A sum of squares for an Ising model with transverse fields on some sites on an open chain of four sites

Each site has a spin ½ with Pauli matrices X, Y, Z, and a string is a product of these. Enclose the lowest eigenvalue E₀ of
  (a) H = −Z₁Z₂ − Z₂Z₃ − Z₃Z₄ − 2X₁ − X₃
  (b) H = −Z₁Z₂ − Z₂Z₃ + Z₃Z₄ − 2X₁ − 4X₂ − X₃
  (c) H = −Z₁Z₂ − 2Z₂Z₃ − Z₃Z₄ − X₂ − 2X₃

Bounds are rounded outwards (lower ones down, upper ones up). Unless stated otherwise, percentages come from the rounded numbers as printed.

(a) Giving each term its own lowest eigenvalue, E₀ ≥ −6. The aim is to write the energy as a constant plus squares A†A, whose means cannot be negative. In A†A, two strings with real coefficients leave a cross term only if they commute, and a relative factor i reverses that. Take
  A₁ = 4 − 9Z₁Z₂ + 8iY₁Z₂
    A₁†A₁ = 161 − 72Z₁Z₂ − 144X₁
  A₂ = 9 − 4Z₂Z₃ − 4Z₃Z₄ − 4X₃
    A₂² = 129 − 72Z₂Z₃ − 72Z₃Z₄ − 72X₃ + 32Z₂Z₄
Let W = A₁†A₁ + A₂², and compare it with the energy term by term:
operator | coefficient in W | in 72H
Z₁Z₂ | −72 | −72
Z₂Z₃ | −72 | −72
Z₃Z₄ | −72 | −72
X₁ | −144 | −144
X₃ | −72 | −72
Z₂Z₄ | 32 | 0
1 | 161 + 129 = 290 | 0
So 72H = W − 290 − 32Z₂Z₄. As ⟨W⟩ ≥ 0 and no string's mean exceeds 1 in size, E₀ ≥ (−290 − 32)/72 = −161/36 ≥ −4.4723.

For an upper bound, take these blocks side by side (unnormalized, with Z = 1 on ↑):
  2|↑↓⟩ + 3|↓↓⟩ on sites 1 and 2, with ⟨X₁⟩ = 12/13, ⟨Z₂⟩ = −1, ⟨Z₁Z₂⟩ = 5/13
  |↑↓⟩ + 4|↓↓⟩ on sites 3 and 4, with ⟨X₃⟩ = 8/17, ⟨Z₃⟩ = −15/17, ⟨Z₃Z₄⟩ = 15/17
A term's mean is the product of its parts' means in the blocks. This gives ⟨H⟩ = −5/13 − (−1)·(−15/17) − 15/17 − 2·(12/13) − 8/17 = −987/221 ≤ −4.4660.

Hence −4.4723 ≤ E₀ ≤ −4.4660, a gap of 0.14% of the trial energy's depth below the spectrum's mean (at 0). Numerically (uncertified) E₀ ≈ −4.47214, so the upper bound has 97% of the slack. Of the unrounded lower bound's slack in the ground state, in shares rounded to add up, the squares in turn hold 50%, 50%, and the leftover terms 0%.

(b) Term by term, E₀ ≥ −10. Take
  A₁ = 2 + 3Z₃Z₄ − 2iY₃Z₄
    A₁†A₁ = 17 + 12Z₃Z₄ − 12X₃
  A₂ = 6 − 6X₁ − Z₁Z₃
    A₂² = 73 − 72X₁ − 12Z₁Z₃
  A₃ = 1 − 4Z₂Z₃ + 4iY₂Z₃ + Z₁Z₃
    A₃†A₃ = 34 − 8Z₂Z₃ + 2Z₁Z₃ − 32X₂ − 8Z₁Z₂
Let W = 4A₁†A₁ + A₂² + 6A₃†A₃:
operator | in W | in 48H
Z₁Z₂ | 6·(−8) = −48 | −48
Z₂Z₃ | 6·(−8) = −48 | −48
Z₃Z₄ | 4·12 = 48 | 48
X₁ | −72 | −96
X₂ | 6·(−32) = −192 | −192
X₃ | 4·(−12) = −48 | −48
Z₁Z₃ | −12 + 6·2 = 0 | 0
1 | 4·17 + 73 + 6·34 = 345 | 0
So 48H = W − 345 − 24X₁. Thus E₀ ≥ (−345 − 24)/48 = −123/16 = −7.6875.

For an upper bound, start from the uniform mixture with X₁ = X₂ = 1, Z₃Z₄ = −1. With c = cos θ and s = sin θ, U = exp(iθG/2) has U†PU = cP + i·sPG if P anticommutes with G. Apply U in turn for
  G = Y₃Z₄, c₁ = 21/29, s₁ = 20/29
  G = Y₂Z₃, c₂ = 40/41, s₂ = 9/41
  G = Y₁Z₂, c₃ = 40/41, s₃ = 9/41
Only products of the fixed strings have nonzero means in the starting state, so ⟨Z₁Z₂⟩ = s₃ = 9/41, ⟨Z₂Z₃⟩ = s₂ = 9/41, ⟨Z₃Z₄⟩ = −c₁ = −21/29, ⟨X₁⟩ = c₃ = 40/41, ⟨X₂⟩ = c₂c₃ = 1600/1681, ⟨X₃⟩ = s₁c₂ = 800/1189. This gives ⟨H⟩ = −9/41 − 9/41 − 21/29 − 2·(40/41) − 4·(1600/1681) − 800/1189 ≤ −7.5944.

Hence −7.6875 ≤ E₀ ≤ −7.5944, a gap of 1.2% of the trial energy's depth below the spectrum's mean (at 0). Numerically E₀ ≈ −7.6101, so the lower bound has 83% of the slack. The squares hold 20%, 30%, 39%, and the leftover terms 11%.

(c) Term by term, E₀ ≥ −7. Take
  A₁ = 6 − 5Z₁Z₂ − 3X₂ − 4iZ₂Y₃ + 3iY₃Z₄ − Z₂Z₄
    A₁†A₁ = 96 − 60Z₁Z₂ − 36X₂ − 36Z₂Z₄ + 10Z₁Z₄ + 24Y₂Y₃
  A₂ = 6Z₂ − 10Z₃ + 3Z₄ − 2iY₂ + 6iY₃
    A₂†A₂ = 185 − 120Z₂Z₃ + 36Z₂Z₄ − 24X₂ − 60Z₃Z₄ − 120X₃ − 24Y₂Y₃
Let W = A₁†A₁ + A₂†A₂:
operator | in W | in 60H
Z₁Z₂ | −60 | −60
Z₂Z₃ | −120 | −120
Z₃Z₄ | −60 | −60
X₂ | −36 − 24 = −60 | −60
X₃ | −120 | −120
Z₂Z₄ | −36 + 36 = 0 | 0
Z₁Z₄ | 10 | 0
Y₂Y₃ | 24 − 24 = 0 | 0
1 | 96 + 185 = 281 | 0
So 60H = W − 281 − 10Z₁Z₄. Thus E₀ ≥ (−281 − 10)/60 = −4.85.

For an upper bound, take these blocks side by side:
  6|↑↑↑⟩ + 2|↑↑↓⟩ + |↑↓↑⟩ + |↑↓↓⟩ on sites 1, 2 and 3, with ⟨X₂⟩ = 8/21, ⟨X₃⟩ = 13/21, ⟨Z₃⟩ = ⟨Z₂Z₃⟩ = 16/21, ⟨Z₁Z₂⟩ = 19/21
  |↑⟩ on site 4, with ⟨Z₄⟩ = 1
This gives ⟨H⟩ = −19/21 − 2·(16/21) − 16/21 − 8/21 − 2·(13/21) = −101/21 ≤ −4.8095.

Hence −4.85 ≤ E₀ ≤ −4.8095, a gap of 0.84% of the trial energy's depth below the spectrum's mean (at 0). Numerically E₀ ≈ −4.8177, so the lower bound has 80% of the slack. The squares hold 65%, 35%, and the leftover terms 0%.